Barta bounds for the 1sσ level of PO²²⁺ at R = 0.1

An electron in ℝ³ has H = −½Δ − 15/r_A − 8/r_B in atomic units, with A and B fixed 0.1 apart. With ξ = (r_A+r_B)/0.1 and η = (r_B−r_A)/0.1, 1sσ is f(ξ)g(η), where f has no node and g has no node. We enclose its energy E without any integral.

Bounds are rounded outwards (lower ones down, upper ones up). Gaps come from the printed bounds.

The atomic ψ = exp(−15r_A) has Hψ/ψ = −225/2 − 8/r_B, which has no floor. With both cusps, exp(−15r_A − 8r_B) has Hψ/ψ = −289/2 − 120cos θ, where AB subtends θ at the electron, so −529/2 ≤ E ≤ −49/2.

For E = −200p², 2r_Ar_B(H−E) acts on fg as the sum of
X = −(ξ²−1)∂² − 2ξ∂ + p²(ξ²−1) − 2.3ξ and Y = −(1−η²)∂² + 2η∂ + p²(1−η²) − 0.7η.
X's lowest eigenvalue α and Y's lowest β grow with p and cancel at 1sσ, so α + β ≥ 0 at some p proves E ≥ −200p². By Barta's inequality they lie within the ranges of Xf/f and Yg/g for positive trial functions.

From below, take p = 0.979, t = (ξ−1)/(ξ+1) in [0,1), and f = (ξ+1)^(0.175) e^(−0.979ξ)h(t). Then Xf/f has the term (1.958×1.175 − 2.3)ξ ≥ 0.00065, and the rest is −0.5177 − 0.0306t − [t(1−t)²h″ + (1 − 5.566t + 0.65t²)h′]/h. Put h = exp(∫v dt) with v = 0.006. That makes the rest
−0.5237 + 0.0027t − 0.0038t² − (4×10⁻⁵)t³,
whose turning and end values are −0.5237 at t = 0, −0.5232 at 0.36 and −0.5248 at 1. Adding the ξ term's 0.00065, α ≥ −0.525.
Put g = exp(∫v dη) with v = 0.4 + 0.27η − 0.057η². Then Yg/g = 0.9584 − 0.7η − 0.9584η² − (1−η²)(0.43 + 0.102η + 0.0273η² − 0.0308η³ + 0.0032η⁴) + 2η(0.4 + 0.27η − 0.057η²)
= 0.5284 − 0.002η − 0.0157η² + 0.0188η³ + 0.0241η⁴ − 0.0308η⁵ + 0.0032η⁶,
whose turning and end values are 0.5540 at η = −1, 0.5255 at −0.56, 0.5285 at −0.06, 0.5264 at 0.52, 0.5270 at 0.84 and 0.5260 at 1. So β ≥ 0.525, α + β ≥ 0, and E ≥ −200(0.979)² ≥ −191.69. Here and below, coefficients are shown rounded, but each step and value uses the exact ones.

From above, take p = 0.9765, and f = (ξ+1)^(0.177) e^(−0.9765ξ)h(t). Then Xf/f has the term (1.953×1.177 − 2.3)ξ ≤ −0.001319, and the rest is −0.5227 − 0.0313t − [t(1−t)²h″ + (1 − 5.552t + 0.646t²)h′]/h. Put h = exp(∫v dt) with v = 0.006. That makes the rest
−0.5287 + 0.0019t − 0.0038t² − (4×10⁻⁵)t³,
whose turning and end values are −0.5287 at t = 0, −0.5284 at 0.25 and −0.5306 at 1. Adding the ξ term's −0.001319, α ≤ −0.529.
Put g = exp(∫v dη) with v = 0.404 + 0.263η − 0.054η². Then Yg/g = 0.9536 − 0.7η − 0.9536η² − (1−η²)(0.4262 + 0.1045η + 0.0255η² − 0.0284η³ + 0.0029η⁴) + 2η(0.404 + 0.263η − 0.054η²)
= 0.5273 + 0.0035η − 0.0269η² + 0.0249η³ + 0.0226η⁴ − 0.0284η⁵ + 0.0029η⁶,
whose turning and end values are 0.5260 at η = −1, 0.5135 at −0.74, 0.5275 at 0.07, 0.5260 at 0.57, 0.5265 at 0.88 and 0.5260 at 1. So β ≤ 0.528, α + β ≤ −0.001, and E ≤ −200(0.9765)² ≤ −190.71.

At p = 0.979, α's floor −0.525 becomes −0.548 without the coefficient 0.006. At p = 0.979, β's floor 0.525 becomes −0.28 without the coefficient 0.4, −0.02 without the coefficient 0.27 and 0.44 without the coefficient −0.057. Without (ξ+1)^(0.175), Xf/f would fall like −0.342ξ and give no bound.

Tuning p and the polynomials in the two exponents, of the listed degrees in t and η, gives these bounds on E. It starts from a fit to the finite-difference results below. The slack is how far the floors lie under α and β at the true p.
degrees | lower | upper | gap/(−E) | slack under α, β | time
0, 0 | −406 | −148 | 135% | 0.03, 1 | 2 ms
0, 1 | −265 | −176 | 47% | 0.03, 0.5 | 30 ms
1, 2 | −195.5 | −187.7 | 4.1% | 0.0005, 0.05 | 60 ms
1, 3 | −191.41 | −191.01 | 0.21% | 0.0005, 0.002 | 40 ms
2, 4 | −191.35 | −191.08 | 0.14% | 1×10⁻⁵, 0.001 | 50 ms
3, 6 | −191.2233 | −191.2176 | 0.0030% | <10⁻⁶, 3×10⁻⁵ | 60 ms
4, 8 | −191.220227 | −191.220179 | 2.5×10⁻⁵% | <10⁻⁶, <10⁻⁶ | 80 ms

Finite differences, uncertified, give E ≈ −191.220 and α = −β ≈ −0.5263. At degree 3, the best Yg/g touches its floor at −0.56 (weight 0.31), 0.53 (weight 0.55) and 1.00 (weight 0.14), the weights being the Lagrange multipliers of the search for the highest floor. As a distribution these have ⟨η⟩ = 0.26 and ⟨η²⟩ = 0.39, against the true 0.27 and 0.38.